Do the charges −1, −1.05 and 1.2 bind at masses 1, 1/4 and 1/2?

In the 3D continuum (ħ = 1), three particles with masses 1, 1/4 and 1/2 and charges −1, −1.05 and 1.2 have
H = p₁²/2 + 2p₂² + p₃² + 1.05/r₁₂ − 1.2/r₁₃ − 1.26/r₂₃.
E is the bottom of the spectrum at zero total momentum.

Final and intermediate bounds are rounded outwards (lower ones down, upper ones up), with their coefficients rounded in the safe direction. Percentages come from the printed numbers.

1. The threshold. The atom 13 has reduced mass 1/3 and energy −0.24 and the atom 23 has reduced mass 1/6 and energy −0.1323, so binding means E < −0.24. Far away, particle 2 feels −0.21/r, which guarantees some binding but not how much.

2. One exponential. Any state's mean energy bounds E from above. Put r₁₂ = x + y, r₁₃ = x + z, r₂₃ = y + z, with volume r₁₂r₁₃r₂₃ dx dy dz. For the weight exp(−αx − βy − γz), let Π = αβγ. In units of 1/Π³, the overlap (the integral of 1) is 2(α + β + γ)(αβ + αγ + βγ) − 4Π, and the integral of 1/r₁₂ is 2α²β² + (α + β + γ)Π. By parts, ψ = e^(−F) has ⟨p²⟩ = ⟨∇²F⟩/2. Between two exponentials with exponents a, b and a′, b′ at a particle, its p² gives (a + b)(a′ + b′) − (ab′ + a′b)(1 − cos θ), with θ the angle there, and the integral of 1 − cos θ₁ is 4α²(β + γ). Take ψ = exp(−9r₁₃/2 − r₂₃/2).
ψ² has (α, β, γ) = (9, 1, 10), Π = 90 and overlap 2·20·109 − 4·90 = 4000. 1/r₁₂ gives 2·9² + 1800 = 1962, 1/r₁₃ gives 2·90² + 1800 = 18000 and 1/r₂₃ gives 2·10² + 1800 = 2000.
Then p₁² gives (9/2)·18000 = 81000, p₂² gives (1/2)·2000 = 1000 and p₃² gives (9/2)·18000 + (1/2)·2000 = 82000. The kinetic energy is (1/2)·81000 + 2·1000 + 82000 = 124500 and the net attraction is −1.05·1962 + 1.2·18000 + 1.26·2000 = 22059.9.
Multiplying the exponents by λ gives ⟨H⟩ ≤ 31.125λ² − 5.51497λ. At λ ≈ 0.08859, E ≤ −5.51497²/(4·31.125) ≤ −0.24429. That is 1.8% below −0.24.

3. Two exponentials. Take ψ = φ + χ/2, with φ = exp(−r₁₂ − 14r₁₃ − r₂₃) and χ = exp(3r₁₂ − 11r₁₃ − 11r₂₃).
φ² has (α, β, γ) = (30, 4, 30), Π = 3600 and overlap 2·64·1140 − 4·3600 = 131520. 1/r₁₂ gives 2·120² + 230400 = 259200, 1/r₁₃ gives 2·900² + 230400 = 1850400 and 1/r₂₃ gives 2·120² + 230400 = 259200.
Then p₁² gives 259200 + 14·1850400 = 26164800, p₂² gives 259200 + 259200 = 518400 and p₃² gives 14·1850400 + 259200 = 26164800. The kinetic energy is (1/2)·26164800 + 2·518400 + 26164800 = 40284000 and the net attraction is −1.05·259200 + 1.2·1850400 + 1.26·259200 = 2274912.
φχ has (α, β, γ) = (23, 10, 37), Π = 8510 and overlap 2·70·1451 − 4·8510 = 169100. 1/r₁₂ gives 2·230² + 595700 = 701500, 1/r₁₃ gives 2·851² + 595700 = 2044102 and 1/r₂₃ gives 2·370² + 595700 = 869500. The three 1 − cos θ give 99452, 24000 and 180708.
Then p₁² gives 120·169100 + 31·99452 = 23375012, p₂² gives 16·169100 − 8·24000 = 2513600 and p₃² gives 330·169100 − 165·180708 = 25986180. The kinetic energy is (1/2)·23375012 + 2·2513600 + 25986180 = 42700886 and the net attraction is −1.05·701500 + 1.2·2044102 + 1.26·869500 = 2811917.4.
χ² has (α, β, γ) = (16, 16, 44), Π = 11264 and overlap 2·76·1664 − 4·11264 = 207872. 1/r₁₂ gives 2·256² + 856064 = 987136, 1/r₁₃ gives 2·704² + 856064 = 1847296 and 1/r₂₃ gives 2·704² + 856064 = 1847296.
Then p₁² gives −3·987136 + 11·1847296 = 17358848, p₂² gives −3·987136 + 11·1847296 = 17358848 and p₃² gives 11·1847296 + 11·1847296 = 40640512. The kinetic energy is (1/2)·17358848 + 2·17358848 + 40640512 = 84037632 and the net attraction is −1.05·987136 + 1.2·1847296 + 1.26·1847296 = 3507855.36.
Relative to φ², the other two have the weights (360/851)³ ≈ 0.07570400 and (1/4)·(225/704)³ ≈ 0.008161492. The sums are about 146018 for the norm, 44202500 for the kinetic energy and 2516410 for the attraction.
Multiplying the exponents by λ gives ⟨H⟩ ≤ 302.720λ² − 17.2335λ. At λ ≈ 0.02846, E ≤ −17.2335²/(4·302.720) ≤ −0.24527.

Result: E ≤ −0.24527. The system is bound by at least 0.24527 − 0.24 = 0.00527, or about 2.2% of the atom's binding energy. A large basis gives −0.24618 (uncertified), so the proof finds about 85% of the binding.
Step 3's state has ⟨1/r₁₂⟩ ≤ 0.0625, ⟨1/r₁₃⟩ ≈ 0.394 and ⟨1/r₂₃⟩ ≈ 0.0663. So it stays below −0.24 while the coefficient of 1/r₁₂ is under 1.05 + 0.00527/0.0625 ≥ 1.134.

Second case. Three particles with masses 1, 1/4 and 1/2 and charges −1, −1 and 3/2 have
H = p₁²/2 + 2p₂² + p₃² + 1/r₁₂ − 3/(2r₁₃) − 3/(2r₂₃).

1. The threshold. The atom 13 has reduced mass 1/3 and energy −3/8 and the atom 23 has reduced mass 1/6 and energy −3/16, so binding means E < −3/8. Far away, particle 2 feels −1/(2r), which guarantees some binding but not how much.

2. One exponential. Take ψ = exp(−r₁₂/2 − 13r₁₃/2 − r₂₃).
ψ² has (α, β, γ) = (14, 3, 15), Π = 630 and overlap 2·32·297 − 4·630 = 16488. 1/r₁₂ gives 2·42² + 20160 = 23688, 1/r₁₃ gives 2·210² + 20160 = 108360 and 1/r₂₃ gives 2·45² + 20160 = 24210.
Then p₁² gives (1/2)·23688 + (13/2)·108360 = 716184, p₂² gives (1/2)·23688 + 24210 = 36054 and p₃² gives (13/2)·108360 + 24210 = 728550. The kinetic energy is (1/2)·716184 + 2·36054 + 728550 = 1158750 and the net attraction is −23688 + (3/2)·108360 + (3/2)·24210 = 175167.
Multiplying the exponents by λ gives ⟨H⟩ ≤ 70.2784λ² − 10.6239λ. At λ ≈ 0.07558, E ≤ −10.6239²/(4·70.2784) ≤ −0.40150. That is 7.1% below −3/8.

3. Two exponentials. Take ψ = φ + χ/2, with φ = exp(−r₁₂ − 9r₁₃ − r₂₃) and χ = exp(2r₁₂ − 8r₁₃ − 7r₂₃).
φ² has (α, β, γ) = (20, 4, 20), Π = 1600 and overlap 2·44·560 − 4·1600 = 42880. 1/r₁₂ gives 2·80² + 70400 = 83200, 1/r₁₃ gives 2·400² + 70400 = 390400 and 1/r₂₃ gives 2·80² + 70400 = 83200.
Then p₁² gives 83200 + 9·390400 = 3596800, p₂² gives 83200 + 83200 = 166400 and p₃² gives 9·390400 + 83200 = 3596800. The kinetic energy is (1/2)·3596800 + 2·166400 + 3596800 = 5728000 and the net attraction is −83200 + (3/2)·390400 + (3/2)·83200 = 627200.
φχ has (α, β, γ) = (16, 7, 25), Π = 2800 and overlap 2·48·687 − 4·2800 = 54752. 1/r₁₂ gives 2·112² + 134400 = 159488, 1/r₁₃ gives 2·400² + 134400 = 454400 and 1/r₂₃ gives 2·175² + 134400 = 195650. The three 1 − cos θ give 32768, 8036 and 57500.
Then p₁² gives 60·54752 + 10·32768 = 3612800, p₂² gives 10·54752 − 5·8036 = 507340 and p₃² gives 150·54752 − 71·57500 = 4130300. The kinetic energy is (1/2)·3612800 + 2·507340 + 4130300 = 6951380 and the net attraction is −159488 + (3/2)·454400 + (3/2)·195650 = 815587.
χ² has (α, β, γ) = (12, 10, 30), Π = 3600 and overlap 2·52·780 − 4·3600 = 66720. 1/r₁₂ gives 2·120² + 187200 = 216000, 1/r₁₃ gives 2·360² + 187200 = 446400 and 1/r₂₃ gives 2·300² + 187200 = 367200.
Then p₁² gives −2·216000 + 8·446400 = 3139200, p₂² gives −2·216000 + 7·367200 = 2138400 and p₃² gives 8·446400 + 7·367200 = 6141600. The kinetic energy is (1/2)·3139200 + 2·2138400 + 6141600 = 11988000 and the net attraction is −216000 + (3/2)·446400 + (3/2)·367200 = 1004400.
Relative to φ², the other two have the weights (4/7)³ = 64/343 and (1/4)·(4/9)³ = 16/729. The sums are about 54560.5 for the norm, 7288160 for the kinetic energy and 801424 for the attraction.
Multiplying the exponents by λ gives ⟨H⟩ ≤ 133.580λ² − 14.6887λ. At λ ≈ 0.05498, E ≤ −14.6887²/(4·133.580) ≤ −0.40379.

Result: E ≤ −0.40379. The system is bound by at least 0.40379 − 3/8 = 0.02879, or about 7.7% of the atom's binding energy. A large basis gives −0.40622 (uncertified), so the proof finds about 92% of the binding.
Step 3's state has ⟨1/r₁₂⟩ ≤ 0.119, ⟨1/r₁₃⟩ ≈ 0.489 and ⟨1/r₂₃⟩ ≈ 0.129. So it stays below −3/8 while the coefficient of 1/r₁₂ is under 1 + 0.02879/0.119 ≥ 1.24.